Electron capture from Li²⁺ (n = 4) into Ne⁹⁺ (n = 11)

An electron in ℝ³ has H = −½Δ − 10/r_A − 3/r_B in atomic units, with A and B fixed R apart. In ξ = (r_A+r_B)/R and η = (r_B−r_A)/R, the level 13oσ of NeLi¹²⁺ has axial angular momentum m = 0, one node in ξ and 11 nodes in η, and 14qσ has one more in η (the names are those of the united atom). How close do their energies E come for 40 ≤ R ≤ 60?

Bounds are rounded outwards (lower ones down, upper ones up). Percentages and the tables' bounds on the gap come from the printed numbers.

A's n = 11 parabolic state with n₁ = 1, n₂ = 9 has E ≈ −50/121 − 3/R − 198/(5R²) − 479.2/R³, and B's n = 4 state with n₂ = 2 has E ≈ −9/32 − 10/R − 20/R² + 80/R³. To order 1/R these uncertified curves meet at 7/(511/3872) = 53.0, and with all their terms at 48.1. Their combinations have 9 + 2 = 11 or 12 nodes in η.

With E = −2p²/R², 2r_Ar_B(H−E) is the sum of X = −∂(ξ²−1)∂ + p²(ξ²−1) − 13Rξ on ξ > 1 and Y = −∂(1−η²)∂ + p²(1−η²) − 7Rη on |η| < 1. Both levels use X's second eigenvalue α, with Y's twelfth or 13th β. Those never coincide, so 13oσ and 14qσ can't cross. As α + β grows with p and vanishes at a level, the level is above a trial energy exactly when α + β > 0 there. On Laguerre and Legendre series, X and Y are diagonal plus a sum of squares. Dropping the squares beyond a cut gives exact floors under α and β, and zeroing the coefficients beyond it gives ceilings.
At R = 47.739 and p = 23.8695, 13oσ has α ≤ −515.672 and β ≤ 515.666, so α + β ≤ −0.006, and 14qσ has α ≥ −515.673 and β ≥ 515.679, so α + β ≥ 0.006. In Y, 569.8(1−η²) − 334.2η crests at η = −0.29 with the value 618.8, 103.1 above 13oσ's β ≈ 515.7, so the electron has to tunnel from B to A.

At 47.739, cuts at N Laguerre and L Legendre terms give:
N | L | 13oσ | 14qσ | apart by at least | time
4 | 32 | [−0.5030, −0.4999] | [−0.5009, −0.4992] | overlap | 30 ms
4 | 35 | [−0.50082, −0.49997] | [−0.50051, −0.49995] | overlap | 30 ms
5 | 35 | [−0.500080, −0.500003] | [−0.500008, −0.499975] | overlap | 30 ms
5 | 38 | [−0.5000171, −0.5000088] | [−0.4999969, −0.4999889] | 0.0000119 | 40 ms
6 | 38 | [−0.5000100, −0.5000093] | [−0.4999900, −0.4999893] | 0.0000193 | 30 ms
6 | 41 | [−0.5000095, −0.5000094] | [−0.4999896, −0.4999894] | 0.0000198 | 30 ms

From 40 to 60 the two trade places. The last column has each one's probability (uncertified) of being on B's side of the crest in Y's potential.
R | 13oσ | 14qσ | gap ≤ | on B
40 | [−0.546, −0.545] | [−0.527, −0.526] | 0.020 | >0.99, 0.01
47.72 | [−0.500094, −0.500093] | [−0.500046, −0.500045] | 4.9×10⁻⁵ | 0.95, 0.05
47.732 | [−0.500038, −0.500037] | [−0.500013, −0.500012] | 2.6×10⁻⁵ | 0.81, 0.19
47.739 | [−0.50000941, −0.50000940] | [−0.49998944, −0.49998943] | 2.00×10⁻⁵ | 0.49, 0.51
47.745 | [−0.499990, −0.499989] | [−0.499966, −0.499965] | 2.5×10⁻⁵ | 0.21, 0.79
47.76 | [−0.499949, −0.499948] | [−0.499897, −0.499896] | 5.3×10⁻⁵ | 0.04, 0.96
60 | [−0.478, −0.477] | [−0.454, −0.453] | 0.025 | <0.01, >0.99

A table says nothing between its rows, but the product RE falls as R grows, by the virial theorem. So on a stretch [x, y] the gap is at least (y × 14qσ's floor at y − x × 13oσ's ceiling at x)/y. For instance,
on [57.2, 60], (57.2×0.481 − 60×0.454)/60 ≥ 0.00455;
on [55, 57.2], (55×0.484 − 57.2×0.463)/57.2 ≥ 0.00238;
on [53.4, 55], (53.4×0.487 − 55×0.47)/55 ≥ 0.00283;
on [47.7398, 47.7409], (47.7398×0.500006 − 47.7409×0.499983)/47.7409 ≥ 1.14×10⁻⁵;
on [47.7387, 47.7398], (47.7387×0.50001 − 47.7398×0.499987)/47.7398 ≥ 1.14×10⁻⁵;
on [47.7376, 47.7387], (47.7376×0.5000146 − 47.7387×0.4999906)/47.7387 ≥ 1.24×10⁻⁵;
on [41.8, 43.2], (41.8×0.533 − 43.2×0.514)/43.2 ≥ 0.00172;
on [40, 41.8], (40×0.545 − 41.8×0.519)/41.8 ≥ 0.00253.
68 stretches prove a gap of at least 1.00×10⁻⁵, 101 stretches (3.9 s) prove 1.80×10⁻⁵, and 195 stretches (11 s) prove 1.97×10⁻⁵. So the least gap is in [1.97×10⁻⁵, 2.00×10⁻⁵], which fixes it to 1.5%; its top end is 0.0071% of Li²⁺'s n = 4 binding energy.

The slopes of the two series differ by 7/R² − 39.2/R³ − 1677/R⁴ = 0.00239 at R = 47.7. With that, Landau–Zener theory (no bound) gives even odds of capture in one passage at the radial speed π(2.00×10⁻⁵)²/(2 ln 2 × 0.00239) = 3.8×10⁻⁷.